Proving the ground-state spin of the dication of bicyclo[3.1.0]hexatriene as a hopping varies

The neutral parent is C₆H₄, with the SMILES C1=CC2=CC2=C1. Its six carbons, numbered in that order, have one π orbital each, and the seven bonds are 1–2–3–4–5–6, 1–6 and 3–5. The Hamiltonian is H = −t Σ hᵢⱼ + U Σ nᵢ↑nᵢ↓, where hᵢⱼ = Σσ (c†ᵢσ cⱼσ + h.c.) hops along a bond. Here t = 1 and U = 4, so energies are in units of t.

Let H(λ) be this Hamiltonian with the hopping on 3–5 multiplied by λ. E(S) is the finite model's lowest energy with four electrons and total spin S. Which spin is lowest at each point of 0.4 ≤ λ ≤ 1?

Lower bounds are rounded down, intervals where the spin is proved are rounded inwards, and those that contain a crossing outwards. Percentages come from the printed intervals.

Values on a grid prove nothing in between, but each E is a minimum of functions linear in λ, and so is concave. It therefore lies above the chord through any two lower bounds, between their points, and below the straight line ⟨H(λ)⟩ of any one trial state, whose slope is that state's hopping energy on the scaled bonds per unit λ. The lower bounds below come from verified Cholesky factorizations (the numbers of multiplets are 105 for S = 0 and 105 for S = 1; 0.08 s in all), and the lines from the lowest state at each point, rounded upwards.

λ | E(0) ≥ | line above E(0) | E(1) ≥ | line above E(1) | other spins ≥
0.4 | −4.7645 | −4.3488 − 1.0389λ | −4.8811 | −4.6326 − 0.6209λ | −3.1022
0.7 | −5.0908 | −4.3004 − 1.1289λ | −5.0974 | −4.5291 − 0.8118λ | −3.2223
0.725 | −5.1191 | −4.2961 − 1.1349λ | −5.1179 | −4.5195 − 0.8252λ | −3.2338
1 | −5.4395 | −4.2456 − 1.1938λ | −5.3632 | −4.4097 − 0.9533λ | −3.3747

The lines above E(1) from λ = 0.4 and 0.7 meet at λ ≈ 0.54217, at a height of −4.9692. The nearest rival chord, under E(0), is at −4.9191 there and clears both ends too, so S = 1 on that whole interval. Between λ = 0.7 and 0.725, the chord under E(0) minus the line −4.5291 − 0.8118λ above E(1) goes from 0.00656 to −0.001445, which gives S = 1 from 0.7 up to 0.720. Between λ = 0.725 and 0.7, the chord under E(1) minus the line −4.2961 − 1.1349λ above E(0) goes from 0.0010025 to −0.00687, which gives S = 0 from 0.725 down to 0.7219. The points were chosen one at a time, each near the middle of a long stretch that was still open. Using every interval's chords and the lines from its two ends, they decide this much:

point added | proved | share of the range left open
0.4 and 1 | S = 1 on (0.4, 0.631); S = 0 on (0.805, 1) | 29%
0.7 | S = 1 on (0.4, 0.718); S = 0 on (0.728, 1) | 1.7%
0.725 | S = 1 on (0.4, 0.7206); S = 0 on (0.7219, 1) | 0.22%

The triplet and the singlet cross somewhere in 0.7206 ≤ λ ≤ 0.7219. At λ = 0.725 their lines' slopes are −0.8252 and −1.1349, so raising λ favours the singlet.